Barta's bound for the XXZ model on a 17-site fragment of the honeycomb lattice

For 17 spins 1/2, H = Σ (SᵢˣSⱼˣ + SᵢʸSⱼʸ + 2 SᵢᶻSⱼᶻ) over 19 bonds: 1–2, 2–3, 2–5, 3–6, 4–5, 5–8, 6–7, 6–9, 7–10, 8–9, 8–12, 9–13, 10–14, 11–12, 12–15, 13–14, 13–16, 15–16, 15–17. Bound the lowest energy E with total Sᶻ = 1/2, and the step from E to the lowest energy with Sᶻ = 3/2.

Bounds are rounded outwards (lower ones down, upper ones up) unless marked “about”, and the stars' minima are rounded down. Errors and the step's range come from the printed bounds.

Rotating the sublattice {2,4,6,8,10,11,13,15} by π about z (Marshall) makes every exchange element −1/2, so E ≥ min Hψ/ψ for any ψ > 0 on the 24,310 configurations with 8 spins down. If a counts antiparallel bonds, ψ = 1 has Hψ/ψ = 9.5 − 1.5a. As a is at most 19 and averages 19×2×8×9/(17×16) = 171/17, −19 ≤ E ≤ −5.588.

Take ψ = tᵃ with t = 1.55. Exchanging an antiparallel bond's spins adds −½t^(the change in a) to the diagonal energy. The worst configuration at each a:
a | configurations | down spins of the worst | Hψ/ψ
19 | 1 | {2,4,6,8,10,11,13,15} | −9.5 − ½(6t⁻² + 6t⁻³ + 7t⁻⁴) ≥ −12.161
18 | 2 | {1,3,5,7,9,12,14,16} | −8.5 − ½(t⁻¹ + 6t⁻² + 5t⁻³ + 6t⁻⁴) ≥ −11.263
17 | 21 | {2,5,6,8,10,11,13,15} | −7.5 − ½(t² + 1 + t⁻¹ + 6t⁻² + 5t⁻³ + 3t⁻⁴) ≥ −11.704
16 | 76 | {2,3,4,8,10,11,13,15} | −6.5 − ½(t³ + 2 + 7t⁻² + 3t⁻³ + 3t⁻⁴) ≥ −11.482
15 | 282 | {2,4,6,9,10,11,13,15} | −5.5 − ½(t⁴ + 2 + 4t⁻¹ + 6t⁻² + 2t⁻³) ≥ −12.194
14 | 819 | {1,3,5,7,8,12,14,16} | −4.5 − ½(t⁴ + 3 + 5t⁻¹ + 4t⁻² + t⁻³) ≥ −11.466
13 | 1755 | {1,4,6,9,10,11,13,15} | −3.5 − ½(t⁴ + 2t² + t + 1 + 3t⁻¹ + 4t⁻² + t⁻³) ≥ −11.998
12 | 3107 | {3,4,6,9,10,11,13,15} | −2.5 − ½(t⁴ + t³ + t² + t + 1 + 2t⁻¹ + 4t⁻² + t⁻³) ≥ −11.337
11 | 4140 | {1,4,6,7,9,11,13,15} | −1.5 − ½(t⁴ + t³ + 3t² + t + 1 + t⁻¹ + 2t⁻² + t⁻³) ≥ −12.000
10 | 4471 | {1,3,6,8,9,10,12,15} | −0.5 − ½(2t⁴ + t² + 3t + 3 + t⁻²) ≥ −11.507
9 | 3895 | {2,3,5,8,10,12,14,15} | 0.5 − ½(t⁴ + 2t³ + 4t² + t + 1) ≥ −12.190
8 | 2969 | {1,4,6,7,9,11,13,16} | 1.5 − ½(t⁴ + 3t³ + 4t²) ≥ −11.777
7 | 1770 | {2,3,5,8,10,11,12,14} | 2.5 − ½(2t⁴ + 2t³ + 3t²) ≥ −10.600
6 | 715 | {1,6…12} | 3.5 − ½(3t⁴ + t³ + 2t²) ≥ −9.423
5 | 229 | {4,5,7,8,10,11,12,14} | 4.5 − ½(3t⁴ + 2t³) ≥ −7.882
4 | 51 | {1…5,15,16,17} | 5.5 − ½(2t⁴ + 2t³) ≥ −3.996
3 | 7 | {1…6,8,9} | 6.5 − ½(2t⁴ + t³) ≥ −1.134
So E ≥ −12.194. Raising t worsens the row a = 15, and lowering it a = 19. Numerically, those values of a hold 9.2% and 53% of the true state's weight.

For comparison, a star of d bonds with Sᶻ = m has its lowest level at −Δ/4 − ½√((d+1)²/4 + (Δ² − 1)m²) if |m| ≤ (d − 1)/2, where Δ = 2 is the zz coupling. Its polarized states, at Δd/4, lie higher. H is the sum of the stars of 1, 2 and 3 bonds around {2,4,6,8,10,11,13,15}, with the minima −0.5 − 2/4, −0.5 − ½√(1.5² + 3×0.5²) and −0.5 − ½√(2² + 3×1²), so E ≥ −2×1 − 1.367 − 5×1.823 = −12.482.

The eigenvector certifies −11.11773 ≤ E ≤ −11.11772. Barta's and Rayleigh's bounds, each optimized, with parameters counted after symmetry and errors relative to that upper end:
  tᵃ (1 parameter): −12.178 (9.5%) and −10.152 (8.7%)
  a factor per bond and site (19 parameters, 0.3 s): −11.652 (4.8%) and −10.841 (2.5%)
  + pairs at distance 2 (35 parameters, 1 s): −11.434 (2.8%) and −11.020 (0.88%)
  + all pairs (72 parameters, 7 s): −11.286 (1.5%) and −11.078 (0.36%)
Rayleigh's best t is about 2.243, and at its unrounded value Barta's bound is about −45.2.

With 7 spins down, such functions give [−10.469, −10.115]. So by them alone the step lies between −10.469 + 11.078 = 0.609 and −10.115 + 11.286 = 1.171. That sector's eigenvector certifies [−10.18532, −10.18531], and the two eigenvectors narrow the difference to [0.9324, 0.93242].